Contact forces on a line: energy bounds for ABCD with masses 6 : 4 : 1 : 1

Particles on a continuous line, at zero total momentum, have H = Σpᵢ²/2mᵢ − Σgᵢⱼ δ(xᵢ − xⱼ), with ħ = 1, masses m_A = 6, m_B = 4, m_C = 1 and m_D = 1, and couplings g_AB = 2, g_AC = 1, g_AD = −1, g_BC = 2, g_BD = 2 and g_CD = 1. Bound the bottom E of the spectrum of ABCD, and test its stability.

Bounds given as decimals are rounded outwards (lower ones down, upper ones up), and decimal values of ε down. Percentages come from the printed numbers.

Pairs. If the kinetic energy is shared out as Σaᵢⱼpᵢⱼ², with pᵢⱼ conjugate to xᵢ − xⱼ, each attractive pair contributes at least −g²/4a. With μ the reduced mass, the naive a = 1/(6μ) drops the pairs' overall motion, and Hall and Post's a = (mᵢ + mⱼ)/(2μΣm) does not. Their optimized version also mixes spectators' momenta into each pᵢⱼ (particles are numbered alphabetically). Percentages are gaps to the best upper bound, relative to its size.
The attractive pairs AB, AC, BC, BD and CD get a = (5/72, 7/36, 5/24, 5/24, 1/3) and E ≥ −72/5 − 9/7 − 24/5 − 24/5 − 3/4 = −729/28 (168%), or a = (25/144, 49/144, 25/96, 25/96, 1/6) and E ≥ −144/25 − 36/49 − 96/25 − 96/25 − 3/2 ≥ −15.675 (62%). With p₁₂ = (p₁ − p₂)/2 − (3/152)p₃ − (11/152)p₄, p₁₃ = (p₁ − p₃)/2 + (217/592)p₂ + (167/592)p₄, p₂₃ = (p₂ − p₃)/2 + (110/293)p₁ + (89/293)p₄, p₂₄ = (p₂ − p₄)/2 + (184/433)p₁ + (159/433)p₃ and p₃₄ = (p₃ − p₄)/2 + (74/611)p₁ + (70/611)p₂, the shares can be a = (0.19627, 0.19409, 0.38386, 0.46640, 0.28195), rounded down, and E ≥ −12.019 (24%).

Orderings. Cut space into the orderings of the particles, and split each contact's g into shares y and y′ for the two orderings that meet there. In one ordering, give the particles numbers u that step up by y from left to right. Completing the squares |∂ᵢΨ + 2mᵢuᵢΨ|², with Σmu shifted to 0, absorbs those shares and leaves the energy ε = −2[Σmu² − (Σmu)²/Σm], so E ≥ min ε. One choice is y = g/2. Another is Barta's, 2mᵢuᵢ = −∂ᵢ ln ψ for ψ = exp(−Σκᵢⱼ|xᵢ − xⱼ|) with κ = μg, and then ε is ψ's local energy. Mirror images are counted together.
Here κ = 24/5 (AB), 6/7 (AC), −6/7 (AD), 8/5 (BC), 8/5 (BD) and 1/2 (CD).
ordering | ε for y = g/2 | 2mu from ψ | its ε
ABCD | −395/24 | −24/5, 8/5, 137/70, 87/70 | −4.928
ABDC | −395/24 | −24/5, 8/5, 17/70, 207/70 | −6.642
ACBD | −35/2 | −24/5, −87/70, 24/5, 87/70 | −6.345
ACDB | −467/24 | −24/5, −87/70, −137/70, 8 | −12.608
ADBC | −11/2 | −24/5, −207/70, 24/5, 207/70 | −13.545
ADCB | −155/24 | −24/5, −207/70, −17/70, 8 | −14.322
BACD | −227/24 | −8, 24/5, 137/70, 87/70 | −12.608
BADC | −41/8 | −8, 24/5, 17/70, 207/70 | −14.322
BCAD | −65/6 | −8, 17/70, 228/35, 87/70 | −12.339
BDAC | −17/6 | −8, 137/70, 108/35, 207/70 | −15.082
CABD | −275/24 | −207/70, −108/35, 24/5, 87/70 | −8.819
CBAD | −227/24 | −207/70, −24/5, 228/35, 87/70 | −11.562
Halving is limited by ACDB, where u = (0, 1/2, 1, 2) and E ≥ −2[69/4 − (19/2)²/12] = −467/24 (101%). Barta's choice is limited by BDAC, and gives E ≥ −15.082 (55%).

Best shares. Maximizing min ε, with y + y′ ≥ g at each contact, is a convex problem, whose solution is rounded here. The last column compares its multipliers with the orderings' probabilities in the best one-term trial state, each rounded so that they add up to 1.
ordering | y | ε | probability
ABCD | 0.89, 0.84, −0.07 | −9.784 | 0.115 / 0.154
ABDC | 0.85, 0.21, 1.07 | −9.863 | 0.079 / 0.088
ACBD | 0.01, 1.16, 0.52 | −9.880 | 0.070 / 0.086
ACDB | −0.03, −0.11, 1.48 | −9.917 | 0.022 / 0.018
ADBC | −1.08, 1.79, 0.94 | −9.873 | 0.054 / 0.043
ADCB | −1.1, 1.11, 1.06 | −9.884 | 0.023 / 0.016
BACD | 1.11, 0.73, −0.16 | −9.930 | 0.119 / 0.115
BADC | 1.15, −0.23, 1.16 | −9.881 | 0.079 / 0.066
BCAD | 1.1, 0.27, 0.1 | −9.861 | 0.064 / 0.056
BDAC | 1.72, −0.77, 1.03 | −9.861 | 0.048 / 0.037
CABD | 0.99, 0.98, 0.28 | −9.893 | 0.166 / 0.171
CBAD | 0.9, 1.02, 0.08 | −9.868 | 0.161 / 0.150
So E ≥ −9.930, and with six decimals in y, E ≥ −9.872 (1.7%, 0.09 s).

Upper bounds. The state exp(−Σ c × gap between neighbours) is continuous if each rate c depends only on the two groups that the gap separates, and an ordering then has weight Π1/c, as does its mirror image.
Barta's ψ has c = 24/5 (A|BCD), 8 (B|ACD), 207/70 (C|ABD), 87/70 (D|ABC), 16/5 (AB|CD), 423/70 (AC|BD) and 543/70 (AD|BC), and the weighted mean of its unrounded ε gives E ≤ −9.329. Rates (5.6, 7.5, 2.8, 1.6, 3.6, 6.5, 7.4) give −9.597, and a sum of six such terms gives −9.703 (5.6 s).

Result. The same method bounds the fragments, whose energies are the break-up thresholds. For the whole cluster, −9.872 ≤ E ≤ −9.703. The thresholds obey E(ABC) ≥ −8.154, E(ABD) ≥ −5.611, E(CD) + E(AB) ≥ −5.050 and E(BCD) ≥ −4.230, and the rest are no lower than the last, so ABCD is stable by at least 1.5.